Single positivity conditions for spinless fermions on a graph of five sites and five bonds

The c are fermion operators, and n = c†c. There are N particles. Enclose the lowest eigenvalue E₀ of
  (a) H = 4n₁n₂ + 4n₁n₃ + 4n₂n₃ + 4n₃n₄ + 4n₄n₅ − (c†₁c₂ + c†₁c₃ + c†₂c₃ + c†₃c₄ + c†₄c₅ + h.c.); N = 3
  (b) H = 4n₁n₂ + 4n₁n₃ + 4n₂n₃ + 8n₃n₄ + 4n₄n₅ − (c†₁c₂ − c†₁c₃ − c†₂c₃ + c†₃c₄ + c†₄c₅ + h.c.); N = 3

Bounds are rounded outwards (lower ones down, upper ones up). Percentages come from the rounded numbers as printed.

(a) H is unchanged by complex conjugation and the site permutation (1 2). Average the ground state over the group that these generate, and write ≃ between operators that then have equal means. Then H ≃ −2c†₁c₂ − 4c†₁c₃ − 2c†₃c₄ − 2c†₄c₅ + 4n₁n₂ + 8n₁n₃ + 4n₃n₄ + 4n₄n₅. The aim is to write this as a constant plus positive multiples of operators P with ⟨P⟩ ≥ 0. Below, |A|² is A†A. The standard conditions D, Q and G are A†A for A made of cc, c†c† and c†c, while T1 and T2 are A†A + AA† for ccc and c†cc.

With inequalities on single sites and bonds, the operators are
  P₁ = Σn − 3 ≃ −3 + 2n₁ + n₃ + n₄ + n₅ (mean 0)
  P₂ = (1 − n₁)(1 − n₂) = 1 − n₁ − n₂ + n₁n₂ ≃ 1 − 2n₁ + n₁n₂ (Q)
  P₃ = |n₁(1 − n₂) − c†₁c₂|² = n₁ + n₂ − 2n₁n₂ − (c†₁c₂ + h.c.) ≃ 2n₁ − 2c†₁c₂ − 2n₁n₂
  P₄ = n₁n₃ (D)
  P₅ = (1 − n₁)(1 − n₃) = 1 − n₁ − n₃ + n₁n₃ (Q)
  P₆ = |n₁(1 − n₃) − c†₁c₃|² = n₁ + n₃ − 2n₁n₃ − (c†₁c₃ + h.c.) ≃ n₁ + n₃ − 2c†₁c₃ − 2n₁n₃
  P₇ = n₃n₄ (D)
  P₈ = (1 − n₃)(1 − n₄) = 1 − n₃ − n₄ + n₃n₄ (Q)
  P₉ = |n₃(1 − n₄) − c†₃c₄|² = n₃ + n₄ − 2n₃n₄ − (c†₃c₄ + h.c.) ≃ n₃ + n₄ − 2c†₃c₄ − 2n₃n₄
  P₁₀ = (1 − n₄)(1 − n₅) = 1 − n₄ − n₅ + n₄n₅ (Q)
  P₁₁ = |3n₄(1 − n₅) − c†₄c₅|² = 9n₄ + n₅ − 10n₄n₅ − (3c†₄c₅ + h.c.) ≃ 9n₄ + n₅ − 6c†₄c₅ − 10n₄n₅
  P₁₂ = |5n₄(1 − n₅) − c†₄c₅|² = 25n₄ + n₅ − 26n₄n₅ − (5c†₄c₅ + h.c.) ≃ 25n₄ + n₅ − 10c†₄c₅ − 26n₄n₅
Then 62H ≃ 444P₁ + 372P₂ + 62P₃ + 352P₄ + 392P₅ + 124P₆ + 134P₇ + 238P₈ + 62P₉ + 464P₁₀ + 19P₁₁ + P₁₂ − 134, so E₀ ≥ −67/31 ≥ −2.1613.

Allowing triangles too, the new operators are
  P₁₃ = |n₄(1 − n₅) − c†₄c₅|² = n₄ + n₅ − 2n₄n₅ − (c†₄c₅ + h.c.) ≃ n₄ + n₅ − 2c†₄c₅ − 2n₄n₅
  P₁₄ = |c†₁ + c†₂ + c†₃|² = 3 − n₁ − n₂ − n₃ − (c†₁c₂ + c†₁c₃ + c†₂c₃ + h.c.) ≃ 3 − 2n₁ − n₃ − 2c†₁c₂ − 4c†₁c₃
  P₁₅ = n₁n₂n₃ + (1 − n₁)(1 − n₂)(1 − n₃) = 1 − n₁ − n₂ − n₃ + n₁n₂ + n₁n₃ + n₂n₃ ≃ 1 − 2n₁ − n₃ + n₁n₂ + 2n₁n₃ (T1)
Then H ≃ 5P₁ + 5P₇ + P₈ + P₉ + 6P₁₀ + P₁₃ + P₁₄ + 4P₁₅ + 1, so E₀ ≥ 1.

For an upper bound, take the state (unnormalized; a ket lists its sites' occupations, and its own creation operators stand in the order of those sites):
  |10110⟩ + 6|10101⟩ + 6|10011⟩ + |01110⟩ + 6|01101⟩ + 6|01011⟩ + 2|00111⟩ on sites 1, 2, 3, 4 and 5, with ⟨c†₁c₂⟩ = 73/150, ⟨c†₁c₃⟩ = ⟨c†₂c₃⟩ = ⟨c†₄c₅⟩ = 2/25, ⟨c†₃c₄⟩ = 12/25, ⟨n₁n₂⟩ = 0, ⟨n₁n₃⟩ = ⟨n₂n₃⟩ = 37/150, ⟨n₃n₄⟩ = 1/25, ⟨n₄n₅⟩ = 38/75
This gives −2·(73/150) − 6·(2/25) − 2·(12/25) = −181/75 from the hopping and 8·(37/150) + 4·(1/25) + 4·(38/75) = 104/25 from the interaction. So ⟨H⟩ = 131/75 ≤ 1.7467.

Hence 1 ≤ E₀ ≤ 1.7467, a gap of 31% of the energy that the trial state gains by hopping (2.413). Numerically (uncertified) E₀ ≈ 1.7430, so the lower bound has over 99% of the slack.

(b) Average as before. Then H ≃ −2c†₁c₂ + 4c†₁c₃ − 2c†₃c₄ − 2c†₄c₅ + 4n₁n₂ + 8n₁n₃ + 8n₃n₄ + 4n₄n₅.

With inequalities on single sites and bonds, the operators are
  P₁ = Σn − 3 ≃ −3 + 2n₁ + n₃ + n₄ + n₅ (mean 0)
  P₂ = (1 − n₁)(1 − n₂) = 1 − n₁ − n₂ + n₁n₂ ≃ 1 − 2n₁ + n₁n₂ (Q)
  P₃ = |n₁(1 − n₂) − c†₁c₂|² = n₁ + n₂ − 2n₁n₂ − (c†₁c₂ + h.c.) ≃ 2n₁ − 2c†₁c₂ − 2n₁n₂
  P₄ = n₁n₃ (D)
  P₅ = (1 − n₁)(1 − n₃) = 1 − n₁ − n₃ + n₁n₃ (Q)
  P₆ = |n₁(1 − n₃) + c†₁c₃|² = n₁ + n₃ − 2n₁n₃ + (c†₁c₃ + h.c.) ≃ n₁ + n₃ + 2c†₁c₃ − 2n₁n₃
  P₇ = n₃n₄ (D)
  P₈ = (1 − n₃)(1 − n₄) = 1 − n₃ − n₄ + n₃n₄ (Q)
  P₉ = |n₃(1 − n₄) − c†₃c₄|² = n₃ + n₄ − 2n₃n₄ − (c†₃c₄ + h.c.) ≃ n₃ + n₄ − 2c†₃c₄ − 2n₃n₄
  P₁₀ = (1 − n₄)(1 − n₅) = 1 − n₄ − n₅ + n₄n₅ (Q)
  P₁₁ = |3n₄(1 − n₅) − c†₄c₅|² = 9n₄ + n₅ − 10n₄n₅ − (3c†₄c₅ + h.c.) ≃ 9n₄ + n₅ − 6c†₄c₅ − 10n₄n₅
  P₁₂ = |5n₄(1 − n₅) − c†₄c₅|² = 25n₄ + n₅ − 26n₄n₅ − (5c†₄c₅ + h.c.) ≃ 25n₄ + n₅ − 10c†₄c₅ − 26n₄n₅
Then 62H ≃ 444P₁ + 372P₂ + 62P₃ + 352P₄ + 392P₅ + 124P₆ + 382P₇ + 238P₈ + 62P₉ + 464P₁₀ + 19P₁₁ + P₁₂ − 134, so E₀ ≥ −67/31 ≥ −2.1613.

Allowing triangles too, the new operators are
  P₁₃ = |n₄(1 − n₅) − c†₄c₅|² = n₄ + n₅ − 2n₄n₅ − (c†₄c₅ + h.c.) ≃ n₄ + n₅ − 2c†₄c₅ − 2n₄n₅
  P₁₄ = |c†₁ + c†₂ − c†₃|² = 3 − n₁ − n₂ − n₃ − (c†₁c₂ − c†₁c₃ − c†₂c₃ + h.c.) ≃ 3 − 2n₁ − n₃ − 2c†₁c₂ + 4c†₁c₃
  P₁₅ = n₁n₂n₃ + (1 − n₁)(1 − n₂)(1 − n₃) = 1 − n₁ − n₂ − n₃ + n₁n₂ + n₁n₃ + n₂n₃ ≃ 1 − 2n₁ − n₃ + n₁n₂ + 2n₁n₃ (T1)
Then H ≃ 5P₁ + 9P₇ + P₈ + P₉ + 6P₁₀ + P₁₃ + P₁₄ + 4P₁₅ + 1, so E₀ ≥ 1.

For an upper bound, take the state:
  |10110⟩ + 7|10101⟩ + 7|10011⟩ + |01110⟩ + 7|01101⟩ + 7|01011⟩ − |00111⟩ on sites 1, 2, 3, 4 and 5, with ⟨c†₁c₂⟩ = ⟨n₄n₅⟩ = 99/199, ⟨c†₁c₃⟩ = ⟨c†₂c₃⟩ = −7/199, ⟨c†₃c₄⟩ = 98/199, ⟨c†₄c₅⟩ = 14/199, ⟨n₁n₂⟩ = 0, ⟨n₁n₃⟩ = ⟨n₂n₃⟩ = 50/199, ⟨n₃n₄⟩ = 3/199
This gives −2·(99/199) + 4·(−7/199) − 2·(98/199) − 2·(14/199) = −450/199 from the hopping and 8·(50/199) + 8·(3/199) + 4·(99/199) = 820/199 from the interaction. So ⟨H⟩ = 370/199 ≤ 1.8593.

Hence 1 ≤ E₀ ≤ 1.8593, a gap of 38% of the energy that the trial state gains by hopping (2.261). Numerically E₀ ≈ 1.8459, so the lower bound has 98% of the slack.